The saturation field of the two-orbital Kanamori model on the simple cubic lattice

Spin-½ electrons move on an infinite three-dimensional lattice. Each site i also has a second orbital, labelled i′. The bond vectors, in the lattice basis, are (1,0,0), (0,1,0), (0,0,1). Each site has six bonds.

  H = Σ_bonds [−t T_ij − t′ T_i′j′] + Σ_sites [(U/2) q_i² + (U₂/2) q_i′² + U′ q_i q_i′ − J_H(2 S_i·S_i′ + (1/2) q_i q_i′ − P_ii′)],

with T_ij = Σ_σ (c†_iσ c_jσ + h.c.), q_i = n_i − 1, S_i the spin at i and P_ij = c†_i↑ c†_i↓ c_j↓ c_j↑ + h.c. Here t = 1, t′ = 0.5, U = 4, U₂ = 4, U′ = 2 and J_H = 1. There are n = 2 electrons per site. A field adds −ω times the total Sᶻ. What is the least ω = ω_c at which the state with all spins up is a ground state?

Bounds are rounded outwards (lower ones down, upper ones up), and Lanczos's values of Δ up; a tiny safety margin can shift even round values. Percentages come from the printed bounds.

A lower bound on ω_c. The polarized state cannot hop, and is an eigenstate of H with energy −0.5 per site. If one flipped spin changes H by Δ, a dilute gas of them wins for ω < −Δ. Apply 4 S⁻_i + S⁻_i′, summed over the cells R with phase exp(ik·R) at k = (π, π, π). Lanczos's recursion from this state has the diagonal elements 9/17, 40393/7769, ≈5.0219, ≈4.8337, ≈5.1413 and squared couplings 6855/289, ≈34.662, ≈38.886, ≈34.242. Numbers marked ≈ are rounded from exact fractions, which the later steps use. Two vectors give Δ ≤ −2.5367, and further ones −3.9535, −4.9370 and −5.5204.
A larger basis has every configuration, up to translation, that H reaches in a few steps from a flip within one site. With 100 of them, the lowest Δ is about 0.000 at k = (0, 0, 0), −0.522 at (0, 0, π/2), −1.062 at (0, 0, π), −1.894 at (0, π, π/2), −2.576 at (0, π, π), −3.084 at (2π/3, 2π/3, 2π/3) and −4.014 at (π, π, π). At k = (π, π, π) the proved bounds are:
steps | configurations | ω_c is at least
1 | 28 | 2.5447
2 | 100 | 4.0144
3 | 252 | 4.9810
4 | 516 | 5.5763
The flip can also fall apart. A hole at k = (π, π, π) changes H by at most −3.5000, and a distant down electron at k = (0, 0, 0) by at most −3.5000, so ω_c ≥ 7, which is better.

An upper bound. Spread the terms of one cell of H − ωSᶻ over equivalent places in a cluster operator h. The whole is then a positive sum of symmetric copies of h, so if all spins up is lowest in each, it is an exact ground state. The table has the least ω for which this was proved, with each type of term's total shared equally and with the shares optimized. Sites are named by position, so 100 is the site at (1,0,0).
row | sites | bonds | equal weights | optimized | excess over 7 | seconds
(a) | 000 001 | 1 | 9.242 | 9.242 | 32% | <0.1
(b) | 000 001 010 | 2 | 9.500 | 8.601 | 23% | 0.4
(c) | 000 001 010 011 | 4 | 8.285 | 8.285 | 18% | 6
(d) | 000 001 010 100 | 3 | 10.441 | 8.257 | 18% | 13

Row (a), with sites numbered from 1 as listed, has bonds 12. At ω = 9.25, take
  h = −3 T_12 − 1.5 T_1′2′ + (P_11′ + P_22′)/2 − 2(S_1·S_1′ + S_2·S_2′)/2 + 2(q_1² + q_2²)/2 + 2(q_1′² + q_2′²)/2 + 1.5(q_1 q_1′ + q_2 q_2′)/2 − 9.25(Sᶻ_1 + Sᶻ_2)/2 − 9.25(Sᶻ_1′ + Sᶻ_2′)/2.
All spins up has −9.75. With Sᶻ lower by ½, 1, 3/2, … the lowest levels exceed that by about 0.56, 0.004, 1.81, 2.43, 6.44, 9.25, 14.44, 18.50. So ω_c ≤ 9.25. The table's 9.242 has a separate certificate, not shown, with less rounded coefficients.

Row (b) has bonds 12 13. At ω = 8.61, take
  h = −3(T_12 + T_13)/2 − 1.5(T_1′2′ + T_1′3′)/2 + 0.333 P_11′ + 0.667(P_22′ + P_33′)/2 − 0.99 S_1·S_1′ − 1.01(S_2·S_2′ + S_3·S_3′)/2 + 1.4 q_1² + 0.6(q_2² + q_3²)/2 + 2.902 q_1′² − 0.902(q_2′² + q_3′²)/2 + 0.5 q_1 q_1′ + (q_2 q_2′ + q_3 q_3′)/2 − 4.308 Sᶻ_1 − 4.302(Sᶻ_2 + Sᶻ_3)/2 − 4.269 Sᶻ_1′ − 4.341(Sᶻ_2′ + Sᶻ_3′)/2.
All spins up has −9.11. The levels exceed that by about 0.24, 0.003, 0.39, 0.76, 1.65, 2.93, 4.24, 5.65, 8.83, 10.72, 14.52, 17.22. So ω_c ≤ 8.61. The table's 8.601 has a separate certificate.

Row (c) has bonds 12 13 24 34. At ω = 8.29, take
  h = −3(T_12 + T_13 + T_24 + T_34)/4 − 1.5(T_1′2′ + T_1′3′ + T_2′4′ + T_3′4′)/4 + (P_11′ + P_22′ + P_33′ + P_44′)/4 − 2(S_1·S_1′ + S_2·S_2′ + S_3·S_3′ + S_4·S_4′)/4 + 2(q_1² + q_2² + q_3² + q_4²)/4 + 2(q_1′² + q_2′² + q_3′² + q_4′²)/4 + 1.5(q_1 q_1′ + q_2 q_2′ + q_3 q_3′ + q_4 q_4′)/4 − 8.29(Sᶻ_1 + Sᶻ_2 + Sᶻ_3 + Sᶻ_4)/4 − 8.29(Sᶻ_1′ + Sᶻ_2′ + Sᶻ_3′ + Sᶻ_4′)/4.
All spins up has −8.79. The levels exceed that by about 0.16, 0.001, 0.83, 1.27, 2.61, 3.23, 4.59, 5.25, 6.66, 7.37, 8.82, 9.56, 11.20, 12.44, 14.67, 16.58. So ω_c ≤ 8.29. The table's 8.285 has a separate certificate.

Row (d) has bonds 12 13 14. At ω = 8.26, take
  h = −3(T_12 + T_13 + T_14)/3 − 1.5(T_1′2′ + T_1′3′ + T_1′4′)/3 + 0.25 P_11′ + 0.75(P_22′ + P_33′ + P_44′)/3 − 0.887 S_1·S_1′ − 1.113(S_2·S_2′ + S_3·S_3′ + S_4·S_4′)/3 + 1.318 q_1² + 0.682(q_2² + q_3² + q_4²)/3 + 3.009 q_1′² − 1.009(q_2′² + q_3′² + q_4′²)/3 + 0.375 q_1 q_1′ + 1.125(q_2 q_2′ + q_3 q_3′ + q_4 q_4′)/3 − 4.179 Sᶻ_1 − 4.081(Sᶻ_2 + Sᶻ_3 + Sᶻ_4)/3 − 3.735 Sᶻ_1′ − 4.525(Sᶻ_2′ + Sᶻ_3′ + Sᶻ_4′)/3.
All spins up has −8.76. The levels exceed that by about 0.14, 0.0008, 0.25, 0.47, 0.95, 1.13, 1.76, 2.66, 3.65, 4.60, 5.60, 6.61, 9.61, 10.93, 14.33, 16.52. So ω_c ≤ 8.26. The table's 8.257 has a separate certificate.

Row (d) is best, and equal weights reach only 8.285. Result: 7 ≤ ω_c ≤ 8.257. So no larger complex can lie more than 1.257 per flip below the best of the trial states. The upper bound comes from the separate certificate for row (d).